A two-dimensional donor near a hard wall

Let r₁ and r₂ be the distances from z = −0.25 and z = 0.25 on the axis. An electron is kept to z > 0, with ψ = 0 on the boundary and H = −½∇² − 1/r₂, in effective atomic units. Enclose E, the lowest level that is even in y, in the continuum (y, z) plane.

Bounds are rounded outwards (lower ones down, upper ones up), as are the least and greatest ratios before they are added. Gaps come from the printed numbers.

Removing the wall gives E ≥ −2. Moving it up to the nucleus instead gives E ≤ −2/9.

With ξ, η = (r₁ ± r₂)/0.5 and ψ = f(ξ)g(η), 2r₁r₂(H − ε)ψ/ψ = α(ξ) + β(η), where
  αf = (1 − ξ²)f″ − ξf′ − (0.125εξ² + ½ξ)f,
  βg = (η² − 1)g″ + ηg′ + (0.125εη² − ½η)g.
For positive f and g that vanish at the wall, min α + min β ≥ 0 proves E ≥ ε, and max α + max β ≤ 0 proves E ≤ ε, since (H − ε)ψ/ψ then has one sign (Barta). Write ε = −p²/0.125. Put t = (ξ − 1)/(ξ + 1) in f and η = 1 − t in g, with derivatives in t from now on. The form f = e^(−pξ)(ξ + 1)^σ u(t), with σ = 0.25/p − 0.5, keeps α bounded. When a quotient's numerator and denominator are expanded in t^j(1 − t)^(n − j), it is a weighted mean of the ratios of their coefficients.

At p = 0.23:
  529αu = −(529t − 1058t² + 529t³)u″ − (264.5 − 923.68t + 172.5t²)u′ − (270.0959 + 27t)u,
  u = 24 + t,
  α = (−6746.8016 + 5.5841t − 199.5t²)/[529(24 + t)],
  with ratios −6746.8016/12696 ≈ −0.53141, −13488.0191/25921 ≈ −0.52035, −6940.7175/13225 ≈ −0.52482.
  βg = −(2t − t²)g″ − (1 − t)g′ − (0.5529 − 0.6058t + 0.0529t²)g, and a finite β needs g″(1) = 0,
  g = (1 − t)(219 − 19t + 6t² + 2t³ − t⁴ + t⁵) = 219 − 238t + 25t² − 4t³ − 3t⁴ + 2t⁵ − t⁶,
  β = (116.9149 − 6.8247t − 16.4127t² + 61.5341t³ − 78.5529t⁴ + 34.7355t⁵ + 0.6587t⁶ − 0.0529t⁷)/(219 − 19t + 6t² + 2t³ − t⁴ + t⁵),
  with ratios 116.9149/219 ≈ 0.53386, 811.5796/1514 ≈ 0.53605, 2397.852/4491 ≈ 0.53392, 3969.1216/7412 ≈ 0.53550, 3958.984/7352 ≈ 0.53849, 2356.9968/4384 ≈ 0.53764, 776/1456 ≈ 0.53297, 112/208 ≈ 0.53846.
Since −0.5315 + 0.5329 > 0, E ≥ −0.4232.

At p = 0.227:
  103058αu = −(103058t − 206116t² + 103058t³)u″ − (51529 − 175750.664t + 30645t²)u′ − (53809.858318 + 6279t)u,
  u = 24 + t,
  α = (−1342965.599632 − 28755.194318t − 36924t²)/[103058(24 + t)],
  with ratios −1342965.599632/2473392 ≈ −0.54297, −2714686.393582/5049842 ≈ −0.53758, −1408644.79395/2576450 ≈ −0.54674.
  βg = −(2t − t²)g″ − (1 − t)g′ − (0.551529 − 0.603058t + 0.051529t²)g,
  g = (1 − t)(297 − 26t + 9t² + 3t⁴ − 2t⁵ + t⁶) = 297 − 323t + 35t² − 9t³ + 3t⁴ − 5t⁵ + 3t⁶ − t⁷,
  β = (159.195887 − 16.55202t + 29.052618t² − 93.232724t³ + 170.881652t⁴ − 147.087768t⁵ + 47.087768t⁶ + 0.706116t⁷ − 0.051529t⁸)/(297 − 26t + 9t² + 3t⁴ − 2t⁵ + t⁶),
  with ratios 159.195887/297 ≈ 0.53601, 1257.015076/2350 ≈ 0.53490, 4370.673314/8143 ≈ 0.53674, 8648.460236/16140 ≈ 0.53584, 10704.898692/20018 ≈ 0.53476, 8520.812932/15912 ≈ 0.53550, 4244.468822/7918 ≈ 0.53605, 1203/2256 ≈ 0.53324, 150/282 ≈ 0.53191.
Since −0.5375 + 0.5368 < 0, E ≤ −0.4122.

Polynomials fitted to flatten α and β do better, and are checked exactly. Numerical solutions guide the fits and each ε. The ranges are taken at ε ≈ E, and gaps are relative to the free level's binding 2.
degree | range of α | range of β | lower | upper | relative gap | seconds
2 | 6.7e-4 | 0.55 | −0.51 | −0.12 | 0.20 | 0.1
3 | 1.6e-4 | 0.13 | −0.48 | −0.36 | 0.060 | 0.1
4 | 4.5e-5 | 0.026 | −0.427 | −0.405 | 0.011 | 0.1
6 | 4.5e-6 | 9.5e-4 | −0.41733 | −0.41656 | 3.9e-4 | 0.1
8 | 5.7e-7 | 3.2e-5 | −0.416970 | −0.416942 | 1.4e-5 | 0.2
11 | 3.5e-8 | 1.9e-7 | −0.41695631 | −0.41695612 | 9.5e-8 | 0.2
α and β approach the separation constants −0.5353 and 0.5353 (uncertified).

Varying the nucleus's z:
nucleus's z | lower | upper
0.175 | −0.3075 | −0.3074
0.225 | −0.3710 | −0.3709
0.25 | −0.4170 | −0.4169
0.35 | −0.7045 | −0.7044